Closed-form bounds for an acyclic C₁₄H₁₆ hydrocarbon in the Hubbard model

The molecule is C₁₄H₁₆, with the SMILES C=CC=CC=CC(C=C)=C(C=C)C=C. Its 14 carbons, numbered in that order, have one π orbital each, and the 13 bonds are 1–2–…–9, 10–11–12, 13–14, 7–10 and 10–13. The Hamiltonian is H = −t Σ hᵢⱼ + U Σ nᵢ↑nᵢ↓, where hᵢⱼ = Σσ (c†ᵢσ cⱼσ + h.c.) hops along a bond. Here t = 1 and U = 6, so energies are in units of t.

We bracket E₀, the lowest energy of this finite lattice model with 14 π electrons, from the bond graph and its spectrum. Working figures are rounded, while bounds come from interval arithmetic.

Bounds are rounded outwards (lower ones down, upper ones up), and working figures to the nearest. Gaps and percentages come from the printed bounds, and a percentage after “at least” is rounded down.

The graph is bipartite, with the seven atoms 1, 3, 5, 7, 9, 11 and 13 on one sublattice and seven on the other, so by Lieb's theorem the ground state has spin 0. Its adjacency matrix A has no zero eigenvalues, and the eigenvalues are ±x, where y = x² solves y⁷ − 13y⁶ + 64y⁵ − 152y⁴ + 183y³ − 106y² + 24y − 1 = 0. So x = 2.1897, 1.7922, 1.4671, 1.1717, 1, 0.6440 and 0.2302. Dropping the repulsion gives E₀ ≥ −2Σx ≥ −16.990.

At half filling the repulsion equals 3Σ(nᵢ − 1)². Give each atom all of its repulsion and half of each hop. Its d neighbours act as one orbital with hopping √d/2, so that star's lowest energy is 1.5 − √(2.25 + d). With four of degree 1, eight of degree 2 and two of degree 3, E₀ ≥ −4×0.3028 − 8×0.5616 − 2×0.7913 = −7.2866.

Langer and Mattis's bound splits H − 21 by spin, into two copies of Tσ + 1.5Σsᵢ(nᵢσ − ½), where Tσ is one spin's hopping and sᵢ = 2nᵢ,−σ − 1 = ±1 is conserved. With s the diagonal matrix of those signs, each is at least −½tr√(A² + 2.25 − 1.5(As + sA)). Changing sign on one sublattice reverses only the last term, so by concavity it can be dropped:
E₀ ≥ 21 − tr√(A² + 2.25) ≈ 21 − 2(2.6542 + 2.3371 + 2.0982 + 1.9034 + 1.8028 + 1.6324 + 1.5176) = −6.8914, and the certified bound is E₀ ≥ −6.892.

Counting closed walks avoids the eigenvalues. From tr A² = 26, Jensen's inequality gives E₀ ≥ 21 − 14√(13/7 + 2.25) ≥ −7.373. The graph has 13 bonds, 14 two-bond paths, 16 three-bond paths and two three-armed stars, so tr A⁴ = 2×13 + 4×14 = 82 and tr A⁶ = 2×13 + 12×14 + 6×16 + 12×2 = 314. The Gauss rule with these moments of y = x² has nodes at the roots of 59y² − 283y + 180, 0.7548 and 4.0418, with weights 9.3050 and 4.6950. It can only overestimate √(y + 2.25), whose fourth derivative is negative, so E₀ ≥ −6.907, which recovers 97% of the 0.481 that Jensen lost.

For upper bounds, let the two spins fill the negative levels of −A with opposite staggered potentials ±Δ. At Δ = 2.7, with ω = √(x² + Δ²), each eigenvalue ±x contributes −x²/ω to the hopping energy and Δ/ω to the total staggered moment.

x | eigenvalues | ω | x²/ω | Δ/ω
2.1897 | 2 | 3.476 | 1.379 | 0.777
1.7922 | 2 | 3.241 | 0.991 | 0.833
1.4671 | 2 | 3.073 | 0.700 | 0.879
1.1717 | 2 | 2.943 | 0.466 | 0.917
1.0000 | 2 | 2.879 | 0.347 | 0.938
0.6440 | 2 | 2.776 | 0.149 | 0.973
0.2302 | 2 | 2.710 | 0.020 | 0.996

The hopping energy is −8.104, and the moment per atom is m = 0.9019. Each atom's double occupancy is (1 − mᵢ²)/4, and uneven moments only lower the total, so this spin-density wave's repulsion is at most 21(1 − m²) ≈ 3.918, and E₀ ≤ −4.185. A self-consistent unrestricted determinant reaches −4.205, with |n↑ − n↓| = 0.94 (1, 9, 12, 14), 0.89 (2, 3, 4, 5, 6, 8, 11, 13) and 0.85 (7, 10) on the atoms in brackets.

A product of singlets puts the two-electron ground state on 1–2, 3–4, 5–6, 7–10, 8–9, 11–12 and 13–14 (3 − √13 = −0.60555 each). The other six bonds average to zero, so E₀ ≤ −4.238.

With the product of singlets, −6.892 ≤ E₀ ≤ −4.238, a gap of 63% of that state's binding energy from separate atoms. A matrix-product state of bond dimension 200 reaches −5.605, so at least 51% of that gap is on the upper side. The ground state is also a trial state at any other U′, with energy E₀ + (U′ − 6)D, where D = Σ⟨nᵢ↑nᵢ↓⟩. Langer and Mattis's bound is −10.139 at U′ = 3 and −3.877 at U′ = 12.5, so (−3.877 + 5.605)/6.5 ≤ D ≤ (−5.605 + 10.139)/3. The mean double occupancy D/14 therefore lies between 0.018 and 0.108.